Second-order bounds on the electron repulsion of 3-chlorofuran

3-Chlorofuran, C₄H₃ClO, is the planar ring O–CH–C(Cl)–CH–CH, numbered 1 to 5 in that order, with Cl6 on C3. The ring atoms lie on a circle in the yz plane, with z pointing from its centre to O1 and numbers increasing from +z towards +y, and outside bonds are radial. It has O1–C2 = 1.34, C2–C3 = 1.38, C3–C4 = 1.43, C4–C5 = 1.37, C5–O1 = 1.34, C3–Cl6 = 1.73 and C–H = 1.09 Å. Ĥ is the Coulomb Hamiltonian of 8 π electrons (44 more are frozen) in 6 orbitals: π₁² π₂² π₃² π₄² of Hartree–Fock (RHF) in cc-pVDZ, and the 2 virtual π combinations closest to the STO-3G space. Its rounded integrals define a finite-basis problem, not the continuum one. Energies are in Eh, with totals counted from E(RHF) = −687.553 Eh. The Fock levels are π₁ −0.659 (60% on O1), π₂ −0.509 (70% on Cl6), π₃ −0.388 (38% on C4), π₄ −0.325 (37% on C2), π₅ 0.237 (34% on C2) and π₆ 0.331 (38% on C4). Percentages are uncertified weights of orbitals on atoms and, below, of vectors in excitations i → a of the RHF determinant (only the largest are listed).

ψ is the lowest of 105 ¹A′ states (in Cs), and A is the electron repulsion, Σ1/r_ij over pairs of the 8 active electrons (in Eh). Operators are projected on these states. Enclose ⟨A⟩ in ψ with a width quadratic in the error of the trial states φ: the normalized Møller–Plesset wavefunctions through a given order. A sharp floor under the second level may be used. Bounds are rounded outwards. Widths are taken from the printed bounds; other table entries, intermediate steps and diagnostics use unrounded values.

As exceptions, shares of the width and ratios quoted in the text come from the printed numbers. The bound s on the sine of φ's angle to ψ is rounded up.

On the ¹A′ states, verified factorizations give A₋ = 7.1 ≤ A ≤ A₊ = 9.52. The second ¹A′ level (38% π₃ → π₅), rounded down, is β = 0.263. A verified Cholesky factorization of Ĥ − β plus a rank-one term proves that only ψ lies below it (this step needs the whole matrix, and is not timed below). Let E and a be the means in φ, r = (Ĥ − E)φ, σ = ‖r‖ and f = (A − a)φ. By Temple and Eckart, the sine of φ's angle to ψ is at most s = σ/√(σ² + (β − E)²).

For x ⊥ φ, subtracting [Ĥ, |x⟩⟨φ| − |φ⟩⟨x|] from A leaves ⟨A⟩ unchanged since ψ is an eigenstate (the hypervirial theorem). In φ, the mean becomes a′ = a − 2⟨r, x⟩ and the spread ρ = ‖f − Kx‖, where K is Ĥ − E projected off φ. Splitting ψ along and across φ then puts ⟨A⟩ between a′ ∓ 2sρ + s²(A∓ − a′ ∓ 2σ‖x‖), and solving Kx ≈ f removes the term linear in s.

Order 4 has E = −0.0497 and σ = 0.009807, so s = 0.009807/√(0.009807² + 0.3127²) ≈ 0.0314. It has a = 7.36405, ‖f‖ = 0.2211 and ⟨r, f⟩ = 0.000732. On f, K has mean 0.70135 and root mean square 0.72985, so the best multiple is x = (0.70135/0.72985²) f = 1.32 f, with ρ = 0.2211×√(1 − (0.70135/0.72985)²) ≈ 0.0612. With x minimizing ρ among m vectors f, Kf, …:
m | ms | ρ | ‖x‖ | a′ | 2sρ | lower | upper
0 | – | 0.221 | 0 | 7.36405 | 0.0139 | 7.349 | 7.381
1 | 0.9 | 0.0612 | 0.291 | 7.36212 | 0.00383 | 7.358 | 7.369
2 | 3 | 0.0223 | 0.332 | 7.36208 | 0.00140 | 7.3604 | 7.3657
4 | 6 | 0.00620 | 0.343 | 7.36227 | 0.000389 | 7.3616 | 7.3648
8 | 9 | 0.000379 | 0.346 | 7.36231 | 2.38×10⁻⁵ | 7.3620 | 7.3645
16 | 12 | 1.34×10⁻⁶ | 0.346 | 7.36231 | 8.41×10⁻⁸ | 7.3620 | 7.3645

At m = 8 the bounds are 7.36231 − 2.38×10⁻⁵ − 0.000982×(0.262 + 0.0068) and 7.36231 + 2.38×10⁻⁵ + 0.000982×(2.158 + 0.0068). The two terms in ρ are then 1.9% of the width, against 87% at m = 0. The last x is 30% π₁ → π₅, 21% π₂ → π₆ and 10% π₃ → π₅, and its largest contributions to a′ − a are −0.00047 (π₃ π₄ → π₅ π₆), −0.00027 (π₄² → π₅²) and −0.00026 (π₃² π₄² → π₅² π₆²).

Diagonalization gives 7.3623290, from which these errors are counted. Each row uses the first m within 15% of its best width, and the last column divides its width by 0.0857, the distance from RHF's 7.4480 to the uncertified true 7.3623 (A₋ or A₊ marks a bound no better than that):
φ | dimension | σ | s | error of a | of the last a′ | width at m = 0 | m used | lower | upper | relative width
RHF | 1 | 0.203 | 0.611 | 0.086 | −0.023 | 1.5 | 2 | A₋ | 8.3 | 14
order 1 | 45 | 0.0830 | 0.264 | 0.032 | −0.0031 | 0.43 | 2 | 7.32 | 7.53 | 2.5
order 2 | 105 | 0.0395 | 0.127 | 0.013 | −0.00055 | 0.16 | 4 | 7.355 | 7.398 | 0.50
order 3 | 105 | 0.0197 | 0.0629 | 0.0048 | −0.00010 | 0.067 | 8 | 7.3610 | 7.3709 | 0.12
order 4 | 105 | 0.00981 | 0.0314 | 0.0017 | −1.9×10⁻⁵ | 0.032 | 8 | 7.3620 | 7.3645 | 0.029
order 6 | 105 | 0.00230 | 0.00734 | 0.00016 | −6.2×10⁻⁷ | 0.0067 | 8 | 7.36230 | 7.36246 | 0.0019
order 8 | 105 | 0.000471 | 0.00151 | −1.7×10⁻⁶ | −2.0×10⁻⁸ | 0.0014 | 16 | 7.3623283 | 7.3623339 | 6.5×10⁻⁵

From order 1 to order 8, s falls 170-fold, the plain width 310-fold and the corrected one 38000-fold. The RHF value, 7.44795476, is first excluded by order 2, and order 8 proves that correlation in this space lowers ⟨A⟩ by 0.0856208 to 0.0856265 Eh.